The form factor and kinetic energy of a donor at the centre of a harmonic dot, for l = 2

One particle moves in the 3D continuum with H = −½∇² + V, where V = −1/r + r²/200. Its lowest state with angular momentum l = 2 is ψ, with energy E₀. Enclose the form factor F = ⟨sin(qr)/(qr)⟩ at q = 1/3 and the kinetic energy ⟨T⟩, using trial functions that are r² exp(−κr) times a polynomial of n terms. Bounds are rounded outwards. Widths are taken from the printed bounds; other table entries, intermediate steps and diagnostics use unrounded values.

The bound τ is rounded up, except where it multiplies another number. The table's energies E and the margin after “within” are rounded up too.

As r² is convex in 1/r, it lies above its tangent at r = 11/2, 363/4 − 1331/(4r). So V ≥ 363/800 − 2131/(800r), and the second l = 2 level is at least β = 363/800 − (2131/800)²/32 ≈ 0.2320.

Take the radial trial function φ = g = r² exp(−2r/3). Averages over the density g²r² are [rᵏ] = (k + 6)!/(720×(4/3)ᵏ). Hφ = hg, with h = 1/r − 2/9 + r²/200. So E = [h] = 2/9 − 2/9 + 63/400 = 63/400 = 0.1575, and [h²] = 8/135 − 8/81 + 4/81 + 21/400 − 7/100 + 5103/128000 = 334303/10368000 ≈ 0.0322437, which before rounding leaves the variance σ² ≈ 0.0074375. By Temple and Eckart, φ's angle to ψ has tan θ ≤ τ = σ/(β − E) = 0.086241/0.074514 ≈ 1.1574.

Expanding ⟨ψ|A|φ⟩ about either state shows that their means differ by at most τ(Δ + Δ_ψ), where Δ and Δ_ψ are the standard deviations of A in φ and ψ. For A = sin(r/3)/(r/3), φ has ⟨A⟩ ≈ 0.5530 and ⟨A²⟩ = 5788/15625, so Δ = 0.2543. The gap limits ψ's spread: Aψ's excited part has the energy ½⟨A′²⟩, so Δ_ψ² ≤ ⟨A′²⟩/(2(β − E)) ≤ 0.4318², as |A′| ≤ 1/6. So ⟨A⟩ ≤ 0.5530 + 1.157×(0.2543 + 0.4318) ≈ 1.347, and likewise ⟨A⟩ ≥ −0.241. Trivially, also ⟨A⟩ ≤ 1.

Take A = T. For l = 2, the kinetic energy T obeys T/2 − 1/r ≥ −1/9, so T ≤ 2(H + 1/9). The error δ = φ − ψ cos θ has ‖δ‖² ≤ τ²/(1 + τ²) = 0.573 and, by Temple, ⟨δ|H − E₀|δ⟩ = E − E₀ ≤ σ²/(β − E) = 0.09982. So ⟨δ|T|δ⟩ ≤ 2(0.0998 + 0.573×0.2686) ≈ 0.508. In φ, ⟨A⟩ = 2/9 ≈ 0.2222, and since √⟨A⟩ is a norm, cos θ √⟨A⟩ in ψ is within 0.713 of 0.4714. That gives [0.00, 3.28].

Each row takes the round κ with the least τ, in a range set by a numerical estimate of ⟨r⟩, with round coefficients up to n = 2 and Ritz vectors beyond, all evaluated in exact rationals. The times leave out the search:
n | κ | ms | E | σ | τ | F in φ | in ψ | ⟨T⟩ in φ | in ψ
1 | 2/3 | 0.3 | 0.157500 | 0.0862 | 1.16 | 0.5530 | [−0.25, 1.00] | 0.2222 | [0.00, 3.28]
2 | 1 | 0.6 | 0.147586 | 0.0588 | 0.697 | 0.6482 | [0.23, 1.00] | 0.2821 | [0.00, 1.59]
3 | 3/4 | 1 | 0.142934 | 0.0314 | 0.353 | 0.6030 | [0.393, 0.814] | 0.2410 | [0.044, 0.668]
4 | 5/4 | 2 | 0.142286 | 0.0141 | 0.158 | 0.6051 | [0.512, 0.699] | 0.2413 | [0.131, 0.395]
6 | 5/4 | 4 | 0.141961 | 0.00398 | 0.0442 | 0.6071 | [0.581, 0.633] | 0.2424 | [0.207, 0.281]
8 | 3/2 | 4 | 0.141955 | 0.000814 | 0.00904 | 0.6071 | [0.601, 0.613] | 0.2424 | [0.235, 0.250]
12 | 5/4 | 8 | 0.141954 | 4.68×10⁻⁵ | 0.000521 | 0.60712 | [0.60681, 0.60743] | 0.24241 | [0.24198, 0.24284]

The last intervals are 0.10% and 0.35% of their middles wide. Finite differences (uncertified) give F = 0.6071 and ⟨T⟩ = 0.2424, and the rest of the spectrum from 0.362, so β keeps 41% of the gap. The worked φ's true tan θ is 0.20, against 1.2. For F, the true Δ_ψ is 0.192, against the last row's bound of 0.393.